Free energy of the four-level solid-on-solid model on the bilayer kagome lattice

The infinite bilayer kagome lattice has sites A to F in each cell (x,y). The bonds are A–B, A–C, A–C(−1,0), A–E, A–E(0,−1), B–D, B–D(−1,0), B–F, B–F(0,−1), C–D, C–E, C–E(1,−1), D–F, D–F(1,−1), E–F and their translates, where a bare letter means cell 0. Each site has a height h = 0 to 3, with steps gᵢⱼ = |hᵢ − hⱼ|, and eᵢ is 1 at either wall (h = 0 or 3) and 0 between them. The Boltzmann weight has a factor (2/3)^gᵢⱼ for each bond and (4/3)^eᵢ for each site. Z sums these weights on a box of N sites with free boundaries. Bound p = lim (ln Z)/N, which is −βf per site.

Bounds are rounded outwards (lower ones down, upper ones up), and the gaps between them come from the printed numbers.

Give the states 0, 1, 2, 3 independent probabilities (127/164, 31/164, 5/164, 1/164) on every site. By Gibbs–Bogoliubov, p is at least any state's entropy plus its mean log weight, here 0.6504 + 1.0801 ln(2/3) + (32/41) ln(4/3), so p ≥ 0.4369.

Order the sites by y, then x, then letter, and write the weight as a product of one factor W per site, which depends on that site and on a few earlier ones, its shield. Summing over the last site turns its W into a number R(shield), and so on backwards, so each site multiplies Z by between min R and max R. Moving a positive factor from some sites in one W to their translates in another leaves p unchanged, and can make R more even. Each site is numbered 0, and its shield 1, 2, … is the first k of its list, but always includes those before the semicolon, with which it interacts.
A: C(−1,0), E(0,−1); E(1,−1), D(−1,0), F(0,−1)
B: A, D(−1,0), F(0,−1); F(1,−1), E(1,−1)
C: A, E(1,−1); B, F(1,−1), E(2,−1)
D: C, B, F(1,−1); F(2,−1), A
E: C, A; D, B, E(−1,0)
F: E, D, B; F(−1,0), E(−1,0)
Shield states are listed up to reflecting the heights.

With nothing moved, only the sites that interact with site 0 matter.
A: W = (2/3)^(g₀₁ + g₀₂) · (4/3)^e₀, so R(00) = 1.333 + 0.444 + 0.198 + 0.117 = 2.092, R(01) = R(10) = 0.88889 + 0.66667 + 0.29630 + 0.17558 ≈ 2.027, R(02) = R(13) = 0.5926 + 2×0.4444 + 0.2634 ≈ 1.745, R(03) = 2×0.3951 + 2×0.2963 ≈ 1.383, R(11) = 0.593 + 1 + 0.444 + 0.263 = 2.300, R(12) = 2×0.39506 + 2×0.66667 ≈ 2.123.
B: W = (2/3)^(g₀₁ + g₀₂ + g₀₃) · (4/3)^e₀. The 32 sums run from R(003) = 0.39506 + 0.19753 + 0.13169 + 0.11706 ≈ 0.8413 to R(111) = 0.395 + 1 + 0.296 + 0.117 = 1.808.
C: W = (2/3)^(g₀₁ + g₀₂) · (4/3)^e₀, so R(00) = 1.333 + 0.444 + 0.198 + 0.117 = 2.092, R(01) = R(10) = 0.88889 + 0.66667 + 0.29630 + 0.17558 ≈ 2.027, R(02) = R(13) = 0.5926 + 2×0.4444 + 0.2634 ≈ 1.745, R(03) = 2×0.3951 + 2×0.2963 ≈ 1.383, R(11) = 0.593 + 1 + 0.444 + 0.263 = 2.300, R(12) = 2×0.39506 + 2×0.66667 ≈ 2.123.
D: W = (2/3)^(g₀₁ + g₀₂ + g₀₃) · (4/3)^e₀. The 32 sums run from R(003) = 0.39506 + 0.19753 + 0.13169 + 0.11706 ≈ 0.8413 to R(111) = 0.395 + 1 + 0.296 + 0.117 = 1.808.
E: W = (2/3)^(g₀₁ + g₀₂) · (4/3)^e₀, so R(00) = 1.333 + 0.444 + 0.198 + 0.117 = 2.092, R(01) = R(10) = 0.88889 + 0.66667 + 0.29630 + 0.17558 ≈ 2.027, R(02) = R(13) = 0.5926 + 2×0.4444 + 0.2634 ≈ 1.745, R(03) = 2×0.3951 + 2×0.2963 ≈ 1.383, R(11) = 0.593 + 1 + 0.444 + 0.263 = 2.300, R(12) = 2×0.39506 + 2×0.66667 ≈ 2.123.
F: W = (2/3)^(g₀₁ + g₀₂ + g₀₃) · (4/3)^e₀. The 32 sums run from R(003) = 0.39506 + 0.19753 + 0.13169 + 0.11706 ≈ 0.8413 to R(111) = 0.395 + 1 + 0.296 + 0.117 = 1.808.
Hence, rounding outwards, 1.382 × 0.8413 × 1.382 × 0.8413 × 1.382 × 0.8413 ≤ e^(6p) ≤ 2.301 × 1.809 × 2.301 × 1.809 × 2.301 × 1.809, and 0.075 ≤ p ≤ 0.714.

At k = 2, move factors from 1 of A to 0 of C; 2 of C to 0 of E; 2 of E to 0 of A; 1 of E to 0 of C and 1,2 of E to 0,1 of C.
A: W = (2/3)^(g₀₁ + g₀₂) · (4/3)^e₀ · (6/5)^e₁ · (6/7)^e₀, so R(00) = 1.3714 + 0.5333 + 0.2370 + 0.1204 ≈ 2.262, R(01) = 2.250, R(02) = 1.947, R(03) = 2×0.406 + 2×0.356 = 1.524, R(10) = 1.875, R(11) = 2.178, R(12) = 2.011, R(13) = 1.623.
B: W = (2/3)^(g₀₁ + g₀₂ + g₀₃) · (4/3)^e₀. The 32 sums run from R(003) = 0.39506 + 0.19753 + 0.13169 + 0.11706 ≈ 0.8413 to R(111) = 0.395 + 1 + 0.296 + 0.117 = 1.808.
C: W = (2/3)^(g₀₁ + g₀₂) · (4/3)^(e₀ + e₂) · (5/6)^e₀ · (6/7)^(e₀ + g₀₁), so R(00) = 2.041, R(01) = 1.503, R(02) = 1.249, R(03) = 0.376 + 0.339 + 0.290 + 0.237 = 1.242, R(10) = 0.7256 + 0.8889 + 0.3386 + 0.1229 = 2.076, R(11) = 1.882, R(12) = 1.687, R(13) = 1.730.
D: W = (2/3)^(g₀₁ + g₀₂ + g₀₃) · (4/3)^e₀. The 32 sums run from R(003) = 0.39506 + 0.19753 + 0.13169 + 0.11706 ≈ 0.8413 to R(111) = 0.395 + 1 + 0.296 + 0.117 = 1.808.
E: W = (2/3)^(g₀₁ + g₀₂) · (7/6)^(e₁ + e₂ + g₁₂), so R(00) = 1.361 + 0.605 + 0.269 + 0.119 = 2.354, R(01) = R(10) = 2×0.9074 + 0.4033 + 0.1792 ≈ 2.397, R(02) = R(13) = 3×0.7058 + 0.3137 ≈ 2.431, R(03) = 4×0.6404 ≈ 2.562, R(11) = 2×0.444 + 1 + 0.198 = 2.086, R(12) = 2×0.3457 + 2×0.7778 = 2.247.
F: W = (2/3)^(g₀₁ + g₀₂ + g₀₃) · (4/3)^e₀. The 32 sums run from R(003) = 0.39506 + 0.19753 + 0.13169 + 0.11706 ≈ 0.8413 to R(111) = 0.395 + 1 + 0.296 + 0.117 = 1.808.
Hence, rounding outwards, 1.523 × 0.8413 × 1.242 × 0.8413 × 2.086 × 0.8413 ≤ e^(6p) ≤ 2.263 × 1.809 × 2.076 × 1.809 × 2.562 × 1.809, and 0.142 ≤ p ≤ 0.712.

Next, arbitrary moved factors are optimized for each side separately, the lower one by a local search. The upper bound is then the Markov entropy decomposition, which replaces the entropy per site by that of a site given its shield. Gaps are relative to Δ = p − 0.2631, the gain over uniformly random states, which is 0.243 at the midpoint of the best bounds.
k | shield states | p ≥ | p ≤ | gap/Δ | time
2 | 120 | 0.460 | 0.643 | 75% | 0.3 s
3 | 192 | 0.460 | 0.595 | 56% | 0.6 s
4 | 768 | 0.464 | 0.560 | 40% | 2 s
5 | 3,072 | 0.472 | 0.541 | 28% | 16 s

The Bethe approximation, 0.4829, is not excluded by the bounds. At k = 3, the upper bound is 0.714 with nothing moved, 0.679 with one-site factors and 0.595 with pairs, as with all factors.

The local distribution that attains the k = 5 upper bound has, uncertified, ⟨gᵢⱼ⟩ = 0.606 and ⟨eᵢ⟩ = 0.501, against 0.432 and 0.780 in the product state. With the weight (4/3)^(eᵢ) changed to w^(eᵢ), w = 2/3 gives p ≤ 0.359 and w = 8/3 gives p ≤ 1.064. As p is convex in ln w, with slope ⟨eᵢ⟩, chords to p ≥ 0.472 prove 0.16 ≤ ⟨eᵢ⟩ ≤ 0.86, averaged over sites.